From density inequalities to an energy bound: U³⁴⁺

The uranium ion U³⁴⁺ has 58 electrons and a fixed nucleus, with H = Σᵢ(−½∇ᵢ² − 92/rᵢ) + W (continuum, nonrelativistic, atomic units), where W sums 1/rᵢⱼ over 1653 pairs. A state with density ρ has kinetic energy T ≥ K∫ρ^(5/3) with K = 2.235 (Lieb–Thirring, with Frank, Hundertmark, Jex and Nam's constant), and ⟨W⟩ ≥ D(ρ) − C∫ρ^(4/3) with C = 1.68 (Lieb–Oxford), where D is the Hartree energy. Use them to bound U³⁴⁺'s lowest energy E.

Bounds are rounded outwards (lower ones down, upper ones up). Gaps and percentages come from the printed numbers.

The Hartree–Fock determinant [Kr] 4d¹⁰ 4f¹² ³H gives E ≤ −25105. It has T = 25105 against K∫ρ^(5/3) = 18650, and a repulsion 391 below its Hartree energy against the allowance C∫ρ^(4/3) = 853 (ρ spherically averaged). So Lieb–Thirring gives away 6455, or 26% of T, and Lieb–Oxford 462.

Without W, Lieb–Thirring gives E ≥ −1.471 × 92² × 58^(1/3) ≥ −48195, where the exact shells give −92²(2/2 + 8/8 + 18/18 + 30/32) ≥ −33327. To keep W, use D(ρ) ≥ ∫Vρ − D(σ), which drops D(ρ − σ) ≥ 0. Here σ is a sum of Gaussians of charges q and radii a, with the potential V = Σq erf(r/a)/r. Then E ≥ 58μ − D(σ) + ∫min[Kρ^(5/3) − Cρ^(4/3) − (92/r − V + μ)ρ], minimized over ρ at each point. With (q, a) = (0.88, 0.0054), (5.3, 0.026), (16.9, 0.081), (34.7, 0.22) and μ = −61, E ≥ −38207. That is still 4880 below the bare shells.

Instead, apply Lieb–Thirring only to a share ε of T, just to tame the concave term, and keep the rest exact. As f(ρ) = εKρ^(5/3) − Cρ^(4/3) ≥ −C²ρ/(4εK), that costs about εT + 58C²/(4εK) = 25105ε + 18.3/ε, which suggests ε ≈ 0.027. The full bound is best at ε = 0.026, which leaves 58 electrons in h = −0.487∇² − 92/r + V − C²/(0.104K), a shift of about 12.1. Then (q, a) = (1.2, 0.0092), (5, 0.036), (15.2, 0.099), (36.6, 0.28) gives D(σ) ≤ 7404.46 (the unrounded sum of self-energies near 62.4, 277, 931, 1909 and cross terms near 182, 207, 177, 814, 731, 2114) and, per electron, the lower bounds 1s² −3809.50, 2s² −698.15, 2p⁶ −676.17, 3s² −211.51, 3p⁶ −200.98, 3d¹⁰ −181.47, 4s² −87.86, 4p⁶ −83.05, 4d¹⁰ −74.18, 4f¹² −62.09, so E ≥ −18676.82 − 7404.46 ≥ −26082.

A better line under f is a tangent to its convex envelope g, taken at the local value of σ: f(ρ) ≥ g(σ) + g′(σ)(ρ − σ). For ε = 0.037, g = f above ρ = (C/(2εK))³ = 1048, where the determinant has about 15 electrons. Now h = −0.4815∇² − 92/r + V + g′(σ), with (q, a) = (0.15, 0.0047), (1.2, 0.011), (5.1, 0.038), (15.3, 0.1), (36.4, 0.28). The tables give its terms at a few radii (adding V's parts as rounded), and then its filled levels beside the unscreened ones.

r | σ | V | g′(σ)
0.01 | 92300 | 15 + 96 + 148 + 172 + 147 = 578 | 180
0.02 | 21500 | 7 + 59 + 139 + 170 + 146 = 521 | 44.3
0.05 | 5380 | 3 + 24 + 96 + 159 + 145 = 427 | 3.07
0.1 | 1290 | 1 + 12 + 51 + 129 + 141 = 334 | −8.05
0.2 | 229 | 0.7 + 6.0 + 25.5 + 76.1 + 125.1 = 233.4 | −8.53
0.5 | 12.3 | 0.3 + 2.4 + 10.2 + 30.6 + 72.0 = 115.5 | −8.53
1 | under 0.001 | 0.1 + 1.2 + 5.1 + 15.3 + 36.4 = 58.1 | −8.53

subshell | electrons | −92²/(1.926n²) | determinant's orbital energy | level ≥
1s | 2 | −4395 | −3757 | −3703.42
2s | 2 | −1099 | −691 | −684.71
2p | 6 | −1099 | −669 | −665.55
3s | 2 | −488 | −205 | −206.54
3p | 6 | −488 | −195 | −196.97
3d | 10 | −488 | −175 | −178.88
4s | 2 | −275 | −79.9 | −84.00
4p | 6 | −275 | −74.9 | −79.46
4d | 10 | −275 | −65.7 | −70.92
4f | 12 | −275 | −53.3 | −58.96

With D(σ) ≤ 7470.63 (the unrounded sum of self-energies near 1.91, 52.2, 273, 934, 1888 and cross terms near 17.0, 22.5, 25.9, 22.0, 175, 206, 176, 823, 741, 2114) and ∫[σg′(σ) − g(σ)] ≤ 233.50, E ≥ −18214.74 − 7470.63 − 233.50 ≥ −25919. Other shares, with σ refitted, give:

ε | constant shift: E ≥ | tangent: E ≥ | gain
0.009 | −26977 | −26973 | 4
0.02 | −26137 | −26078 | 59
0.07 | −26840 | −26059 | 781
0.1 | −27647 | −26258 | 1389

Evaluating each step in the determinant splits the gap (uncertified):

step | constant, ε = 0.026 | tangent, ε = 0.037
Lieb–Oxford | 462 | 462
Lieb–Thirring on εT | 168 | 239
replacing f by a line | 336 | 105
D(ρ − σ) | 1 | 1
the rest (orbital relaxation, mesh and rounding) | 10 | 7

The pointwise, constant and tangent bounds miss the determinant by 52%, 3.9% and 3.2% of its energy. In the last, Lieb–Oxford causes 57% of the gap. The bound −25919 closes 90% of the bare shells' gap. Onsager's smearing, which needs no share of T, gives the best bound, E ≥ −25478. The pointwise, constant and tangent bounds took 0.5, 0.9 and 6 seconds, but the constant one started from the σ of Onsager's bound, which took 4.